A ground-state mean from energy bounds: an Ising model with transverse fields on some sites on an open chain of four sites

Each site has a spin ½ with Pauli matrices X, Y, Z, and a string is a product of these. Enclose ⟨O⟩ in any ground state, for
  (a) H = −2Z₁Z₂ + 3Z₂Z₃ − 2Z₃Z₄ − X₂ − X₃ − 3X₄
    O = Z₁Z₂ − Z₂Z₃ + Z₃Z₄
  (b) H = −Z₁Z₂ − Z₂Z₃ − Z₃Z₄ − 4X₂ − X₃ − X₄
    O = Z₁Z₂ + Z₂Z₃ + Z₃Z₄
  (c) H = Z₁Z₂ + Z₂Z₃ + Z₃Z₄ − 3X₂ − 2X₃
    O = −Z₁Z₂ − Z₂Z₃ − Z₃Z₄

Bounds are rounded outwards (lower ones down, upper ones up). Percentages come from the rounded numbers as printed.

(a) For an upper bound, start from the uniform mixture with Z₁Z₂ = X₄ = 1, Z₂Z₃ = −1. With c = cos θ and s = sin θ, U = exp(iθG/2) has U†PU = cP + i·sPG if P anticommutes with G. Apply U in turn for
  G = Z₃Y₄, c₁ = 4/5, s₁ = 3/5
  G = Z₂Y₃, c₂ = 40/41, s₂ = 9/41
  G = Z₁Y₂, c₃ = 40/41, s₃ = −9/41
Only products of the fixed strings have nonzero means in the starting state, so ⟨Z₁Z₂⟩ = c₃ = 40/41, ⟨Z₂Z₃⟩ = −c₂c₃ = −1600/1681, ⟨Z₃Z₄⟩ = s₁c₂ = 24/41, ⟨X₂⟩ = −s₃ = 9/41, ⟨X₃⟩ = s₂ = 9/41, ⟨X₄⟩ = c₁ = 4/5. This gives ⟨H⟩ = −2·(40/41) + 3·(−1600/1681) − 2·(24/41) − 9/41 − 9/41 − 3·(4/5) ≤ −8.8164.

If K = H + λO has ⟨K⟩ ≥ L in every state, then in a ground state λ⟨O⟩ is at least L minus the trial energy.

For λ = 1, K = −Z₁Z₂ + 2Z₂Z₃ − Z₃Z₄ − X₂ − X₃ − 3X₄. On any set of mutually anticommuting strings P, Σ⟨P⟩² ≤ 1, because the operator Σ⟨P⟩P has the mean Σ⟨P⟩² and squares to that same number. These inequalities can be added with weights. The weighted sets
  2 × {Z₁Z₂, X₂}
  1 × {Z₂Z₃, X₂}
  3 × {Z₂Z₃, X₃}
  5 × {Z₃Z₄, X₄}
add up to 2⟨Z₁Z₂⟩² + 4⟨Z₂Z₃⟩² + 5⟨Z₃Z₄⟩² + 3⟨X₂⟩² + 3⟨X₃⟩² + 5⟨X₄⟩² ≤ 11. By Cauchy–Schwarz, with each squared coupling divided by its coefficient in that sum,
  ⟨K⟩² ≤ 11·(1/2 + 4/4 + 1/5 + 1/3 + 1/3 + 9/5) = 275/6,
so ⟨O⟩ ≥ (−√(275/6) + 8.8164) ≥ 2.046.

For λ = −3/2, K = −(7/2)Z₁Z₂ + (9/2)Z₂Z₃ − (7/2)Z₃Z₄ − X₂ − X₃ − 3X₄. The weighted sets
  3 × {Z₁Z₂, X₂}
  4 × {Z₂Z₃, X₃}
  4 × {Z₃Z₄, X₄}
add up to 3⟨Z₁Z₂⟩² + 4⟨Z₂Z₃⟩² + 4⟨Z₃Z₄⟩² + 3⟨X₂⟩² + 4⟨X₃⟩² + 4⟨X₄⟩² ≤ 11. By Cauchy–Schwarz,
  ⟨K⟩² ≤ 11·((49/4)/3 + (81/4)/4 + (49/4)/4 + 1/3 + 1/4 + 9/4) = 3971/24,
so ⟨O⟩ ≤ (√(3971/24) − 8.8164)/(3/2) ≤ 2.698.

Hence 2.046 ≤ ⟨O⟩ ≤ 2.698, which is 11% of [−3, 3]. Numerically (uncertified) ⟨O⟩ ≈ 2.443.

(b) For an upper bound, start from the uniform mixture with X₂ = X₃ = X₄ = 1. Apply U in turn for
  G = Z₃Y₄, c₁ = 15/17, s₁ = 8/17
  G = Z₁Y₂, c₂ = 24/25, s₂ = 7/25
  G = Y₂Z₃, c₃ = 40/41, s₃ = 9/41
Then ⟨Z₁Z₂⟩ = s₂c₃ = 56/205, ⟨Z₂Z₃⟩ = c₂s₃ = 216/1025, ⟨Z₃Z₄⟩ = s₁ = 8/17, ⟨X₂⟩ = c₂c₃ = 192/205, ⟨X₃⟩ = c₁c₃ = 600/697, ⟨X₄⟩ = c₁ = 15/17. This gives ⟨H⟩ = −56/205 − 216/1025 − 8/17 − 4·(192/205) − 600/697 − 15/17 ≤ −6.4440.

For λ = 1/2, K = −(1/2)Z₁Z₂ − (1/2)Z₂Z₃ − (1/2)Z₃Z₄ − 4X₂ − X₃ − X₄. The weighted sets
  2 × {Z₁Z₂, X₂}
  2 × {Z₂Z₃, X₂}
  1 × {Z₃Z₄, X₃}
  1 × {Z₃Z₄, X₄}
add up to 2⟨Z₁Z₂⟩² + 2⟨Z₂Z₃⟩² + 2⟨Z₃Z₄⟩² + 4⟨X₂⟩² + ⟨X₃⟩² + ⟨X₄⟩² ≤ 6. By Cauchy–Schwarz,
  ⟨K⟩² ≤ 6·((1/4)/2 + (1/4)/2 + (1/4)/2 + 16/4 + 1 + 1) = 153/4,
so ⟨O⟩ ≥ (−√(153/4) + 6.444)/(1/2) ≥ 0.518.

For λ = −1, K = −2Z₁Z₂ − 2Z₂Z₃ − 2Z₃Z₄ − 4X₂ − X₃ − X₄. The weighted sets
  2 × {Z₁Z₂, X₂}
  2 × {Z₂Z₃, X₂}
  1 × {Z₃Z₄, X₃}
  1 × {Z₃Z₄, X₄}
add up to 2⟨Z₁Z₂⟩² + 2⟨Z₂Z₃⟩² + 2⟨Z₃Z₄⟩² + 4⟨X₂⟩² + ⟨X₃⟩² + ⟨X₄⟩² ≤ 6. By Cauchy–Schwarz,
  ⟨K⟩² ≤ 6·(4/2 + 4/2 + 4/2 + 16/4 + 1 + 1) = 72,
so ⟨O⟩ ≤ (√72 − 6.444) ≤ 2.042.

Hence 0.518 ≤ ⟨O⟩ ≤ 2.042, which is 25% of [−3, 3]. Numerically ⟨O⟩ ≈ 1.022.

(c) For an upper bound, take these blocks side by side (unnormalized, with Z = 1 on ↑):
  4|↑↑↑⟩ + 3|↑↑↓⟩ + 7|↑↓↑⟩ + 3|↑↓↓⟩ on sites 1, 2 and 3, with ⟨X₂⟩ = 74/83, ⟨X₃⟩ = 66/83, ⟨Z₃⟩ = 47/83, ⟨Z₁Z₂⟩ = ⟨Z₂Z₃⟩ = −33/83
  |↓⟩ on site 4, with ⟨Z₄⟩ = −1
A term's mean is the product of its parts' means in the blocks. This gives ⟨H⟩ = −33/83 − 33/83 + (47/83)·(−1) − 3·(74/83) − 2·(66/83) = −467/83 ≤ −5.6265.

For λ = 1/2, K = (1/2)Z₁Z₂ + (1/2)Z₂Z₃ + (1/2)Z₃Z₄ − 3X₂ − 2X₃. The weighted sets
  5 × {Z₁Z₂, X₂}
  4 × {Z₂Z₃, X₂}
  1 × {Z₂Z₃, X₃}
  5 × {Z₃Z₄, X₃}
add up to 5⟨Z₁Z₂⟩² + 5⟨Z₂Z₃⟩² + 5⟨Z₃Z₄⟩² + 9⟨X₂⟩² + 6⟨X₃⟩² ≤ 15. By Cauchy–Schwarz,
  ⟨K⟩² ≤ 15·((1/4)/5 + (1/4)/5 + (1/4)/5 + 9/9 + 4/6) = 109/4,
so ⟨O⟩ ≥ (−√(109/4) + 5.6265)/(1/2) ≥ 0.812.

For λ = −1, K = 2Z₁Z₂ + 2Z₂Z₃ + 2Z₃Z₄ − 3X₂ − 2X₃. The weighted sets
  4 × {Z₁Z₂, X₂}
  3 × {Z₂Z₃, X₂}
  1 × {Z₂Z₃, X₃}
  4 × {Z₃Z₄, X₃}
add up to 4⟨Z₁Z₂⟩² + 4⟨Z₂Z₃⟩² + 4⟨Z₃Z₄⟩² + 7⟨X₂⟩² + 5⟨X₃⟩² ≤ 12. By Cauchy–Schwarz,
  ⟨K⟩² ≤ 12·(4/4 + 4/4 + 4/4 + 9/7 + 4/5) = 2136/35,
so ⟨O⟩ ≤ (√(2136/35) − 5.6265) ≤ 2.186.

Hence 0.812 ≤ ⟨O⟩ ≤ 2.186, which is 23% of [−3, 3]. Numerically ⟨O⟩ ≈ 1.361.